Casimir inequalities for a spin-(1, ½) Heisenberg strip with two sites, one triangle and one square per cell

Each cell n ∈ ℤ has spins aₙ and bₙ of lengths 1 and ½ (ħ = 1), and

H = Σₙ [aₙ·bₙ + 2 (aₙ·aₙ₊₁ + aₙ·aₙ₊₂ + bₙ·bₙ₊₁)].

Bound the ground-state energy per cell, e, in exact rationals by adding angular momenta.

Bounds and percentage ranges are rounded outwards (lower ends down, upper ends up), but a fraction's decimal after ≈ is rounded to the nearest. The gap and percentages come from the printed bounds.

Averaged over n, let x = ⟨aₙ·bₙ⟩, y = ⟨aₙ·aₙ₊₁⟩, z = ⟨aₙ·aₙ₊₂⟩ and u = ⟨bₙ·bₙ₊₁⟩, so that e = x + 2y + 2z + 2u. A block here is two groups of spins, with one coupling inside each and one between them. The pairs in a group of total length A add up to [A(A + 1) − Σs(s + 1)]/2, and groups of lengths A ≥ B have a scalar product in [−B(A + 1), AB]. A block's lowest level, averaged over its images under the lattice's symmetries, is a linear inequality on the means, and a linear program combines these.

Single bonds give x ≥ −1, y ≥ −2, z ≥ −2 and u ≥ −3/4, so e ≥ −1 − 4 − 4 − 3/2 = −21/2 = −10.5.

Blocks of three spins:
- b₂·(b₁ + a₂) ≥ −½×(3/2 + 1), so x + u ≥ −5/4 (the last optimum had −7/4).
- With a₁ + a₃ of length 0, 1 or 2, a₂·(a₁ + a₃) + 2 a₁·a₃ is at least 0 − 4 = −4, −2 − 2 = −4 or −3 + 2 = −1, so y + z ≥ −2 (was −4).
- b₂·(b₁ + b₃) ≥ −½×(1 + 1), so u ≥ −1/2 (was −3/4).
Then e = (x + u) + 2(y + z) + u ≥ −5/4 − 4 − 1/2 = −23/4 = −5.75. An optimal point is x = −3/4, y = −1/2, z = −3/2, u = −1/2.

Blocks of four spins:
- a₃·(a₁ + b₃ + a₅) ≥ −1×(5/2 + 1), so x + 2z ≥ −7/2 (was −15/4).
- b₂·(b₁ + a₂ + b₃) ≥ −½×(2 + 1), so x + 2u ≥ −3/2 (was −7/4).
- With a₂ + a₃ of length 0, 1 or 2, 2 (a₁ + a₄)·(a₂ + a₃) + 3 a₂·a₃ is at least 0 − 6 = −6, −6 − 3 = −9 or −12 + 3 = −9, so 7y + 4z ≥ −9 (was −19/2).
Then e = (3/7)(x + 2z) + (4/7)(x + 2u) + (2/7)(7y + 4z) + (6/7)u ≥ −3/2 − 6/7 − 18/7 − 3/7 = −75/14 ≈ −5.3571. An optimal point is x = −1/2, y = −3/7, z = −3/2, u = −1/2. Such blocks of five or six gain nothing in x, y, z and u alone.

Bring in the uncoupled p = ⟨aₙ·aₙ₊₃⟩ and q = ⟨aₙ·aₙ₊₄⟩, which must cancel in the end:
- With a₁ + a₂ + a₄ + a₅ of length 0, 1, 2, 3 or 4, 3 a₃·(a₁ + a₂ + a₄ + a₅) + a₁·a₂ + a₁·a₄ + a₁·a₅ + a₂·a₄ + a₂·a₅ + a₄·a₅ is at least −4, −9, −10, −10 or −9, so 8y + 7z + 2p + q ≥ −10.
- With a₁ + a₂ of length 0, 1 or 2, −2 a₅·(a₁ + a₂) + a₁·a₂ is at least 0 − 2 = −2, −2 − 1 = −3 or −4 + 1 = −3, so y − 2p − 2q ≥ −3.
- With a₁ + a₅ of length 0, 1 or 2, 2 a₃·(a₁ + a₅) + a₁·a₅ is at least 0 − 2 = −2, −4 − 1 = −5 or −6 + 1 = −5, so 4z + q ≥ −5.
- a₁·a₄ ≤ 1×1, so p ≤ 1.
Then e = (x + 2u) + (14/61)(8y + 7z + 2p + q) + (10/61)(y − 2p − 2q) + (6/61)(4z + q) − (8/61)p ≥ −3/2 − 140/61 − 30/61 − 30/61 − 8/61 = −599/122 ≈ −4.9098. An optimal point is x = −103/122, y = −23/61, z = −81/61, u = −20/61, p = 1, q = 19/61.

Bring in the uncoupled r = ⟨aₙ·bₙ₊₁ + bₙ·aₙ₊₁⟩/2 and t = ⟨aₙ·bₙ₊₂ + bₙ·aₙ₊₂⟩/2, which must cancel in the end:
- With a₂ + b₂ + b₃ + a₄ of length 0, 1, 2 or 3, −a₁·(a₂ + b₂ + b₃ + a₄) + a₂·b₂ + a₂·b₃ + a₂·a₄ + b₂·b₃ + b₂·a₄ + b₃·a₄ is at least 0 − 11/4 = −11/4, −1 − 7/4 = −11/4, −2 + 1/4 = −7/4 or −3 + 13/4 = 1/4, so x − y + z + u − p + r ≥ −11/4.
- With a₁ + a₂ + b₃ + a₄ + a₅ of length ½, 3/2, 5/2, 7/2 or 9/2, 7 a₃·(a₁ + a₂ + b₃ + a₄ + a₅) + 2 (a₁·a₂ + a₁·b₃ + a₁·a₄ + a₁·a₅ + a₂·b₃ + a₂·a₄ + a₂·a₅ + b₃·a₄ + b₃·a₅ + a₄·a₅) is at least −15, −45/2, −49/2, −49/2 or −45/2, so 7x + 18y + 16z + 4p + 2q + 4r + 4t ≥ −49/2.
- With a₁ + b₃ + a₅ of length ½, 3/2 or 5/2, 5 a₃·(a₁ + b₃ + a₅) + 2 (a₁·b₃ + a₁·a₅ + b₃·a₅) is at least −5 − 4 = −9, −25/2 − 1 = −27/2 or −35/2 + 4 = −27/2, so 5x + 10z + 2q + 4t ≥ −27/2.
- With b₁ + b₂ of length 0 or 1, (a₁ + a₂)·(b₁ + b₂) + 3 b₁·b₂ is at least 0 − 9/4 = −9/4 or −3 + 3/4 = −9/4, so 2x + 3u + 2r ≥ −9/4.
- With b₁ + b₂ of length 0 or 1, −a₃·(b₁ + b₂) + b₁·b₂ is at least 0 − 3/4 = −3/4 or −1 + 1/4 = −3/4, so u − r − t ≥ −3/4.
Then e = (3/119)(x − y + z + u − p + r) + (25/238)(7x + 18y + 16z + 4p + 2q + 4r + 4t) + (1/34)(5x + 10z + 2q + 4t) + (11/238)(2x + 3u + 2r) + (16/119)(y − 2p − 2q) + (309/238)u + (64/119)(u − r − t) − (15/119)p ≥ −33/476 − 175/68 − 27/68 − 99/952 − 48/119 − 309/476 − 48/119 − 15/119 = −4499/952 ≈ −4.7258. An optimal point is x = −429/952, y = −363/952, z = −299/238, u = −1/2, p = 1, q = 589/1904, r = 9/119, t = 83/476.

All two-group blocks of up to six among nine consecutive spins (ordered a₁, b₁, a₂, …), with 13 unknowns, give e ≥ −4.6904 from 12 inequalities, a separate certificate that is not printed. The uncoupled p, q, r and t were picked with hindsight, by trying subsets of the means in this program's certificate.

From above, take products of blocks in which two groups at full length are coupled to their least total spin. The projection theorem gives the moments, and a bond between blocks has their product. Periods of 1, 2, 3 and 4 cells were searched.
- Single spins, repeated every four cells: point a₁, b₂, b₃, a₄ up and b₁, a₂, a₃, b₄ down. Then x = −1/2, y = (−2×1 + 2×1)/4 = 0, z = −1 and u = (−2×1/4 + 2×1/4)/4 = 0, so e ≤ −5/2 = −2.5.
- Pairs, repeated every two cells: couple a₁ with a₂ to a singlet, so that ⟨a₁·a₂⟩ = −2; couple b₁ with b₂ to a singlet, so that ⟨b₁·b₂⟩ = −3/4. Then x = 0, y = (−2 + 0)/2 = −1, z = 0 and u = (−3/4 + 0)/2 = −3/8, so e ≤ −11/4 = −2.75.
- Up to four spins, repeated every four cells: couple a₁ + a₄ (spin 2) with a₂ + a₃ (spin 2) to a singlet, so that, for example, ⟨a₁·a₂⟩ = −3/2; couple b₁ with b₂ to a singlet, so that ⟨b₁·b₂⟩ = −3/4; likewise b₃ with b₄. Then x = 0, y = (−2×3/2 + 1 + 0)/4 = −1/2, z = (−2×3/2 + 2×0)/4 = −3/4 and u = (−2×3/4 + 2×0)/4 = −3/8, so e ≤ −13/4 = −3.25.

Numerically, weighted clusters of 10 spins certify e ≥ −4.368 (0.5 s for the best cluster tried), and a matrix-product state of bond dimension 32 certifies e ≤ −3.955 (1 s). The gap between the rational bounds −4.6904 (from all two-group blocks) and −13/4 is 1.44, about 36% of |e| ≈ 3.955. By the numerical bounds, the rational lower bound's own error is 22 to 52% of that gap.

The matrix-product state has x = −0.1932, y = −0.3237, z = −1.1565, u = −0.4010, p = 0.4915, q = 0.4005, r = 0.0538 and t = 0.0913 (uncertified). Its excess over −4499/952, which includes its own error, is the sum of each inequality's slack times its multiplier:

inequality | slack | multiplier | product
x − y + z + u − p + r ≥ −11/4 | 0.8853 | 3/119 | 0.0223
7x + 18y + 16z + 4p + 2q + 4r + 4t ≥ −49/2 | 2.1644 | 25/238 | 0.2274
5x + 10z + 2q + 4t ≥ −27/2 | 2.1352 | 1/34 | 0.0628
2x + 3u + 2r ≥ −9/4 | 0.7682 | 11/238 | 0.0355
y − 2p − 2q ≥ −3 | 0.8923 | 16/119 | 0.1200
u ≥ −1/2 | 0.0990 | 309/238 | 0.1285
u − r − t ≥ −3/4 | 0.2039 | 64/119 | 0.1097
p ≤ 1 | 0.5085 | 15/119 | 0.0641

These products, from the rounded means, add up to 0.7703.

With coupling J on the y, z and u bonds, e = x + Jy + Jz + Ju. Leaving out the uncoupled pairs, the inequalities above give:

J | optimal x, y, z, u | e ≥
0 to 7/5 | −1, −4/7, −5/4, −1/4 | −1 − (29/14)J
7/5 to 4 | −1/2, −3/7, −3/2, −1/2 | −1/2 − (17/7)J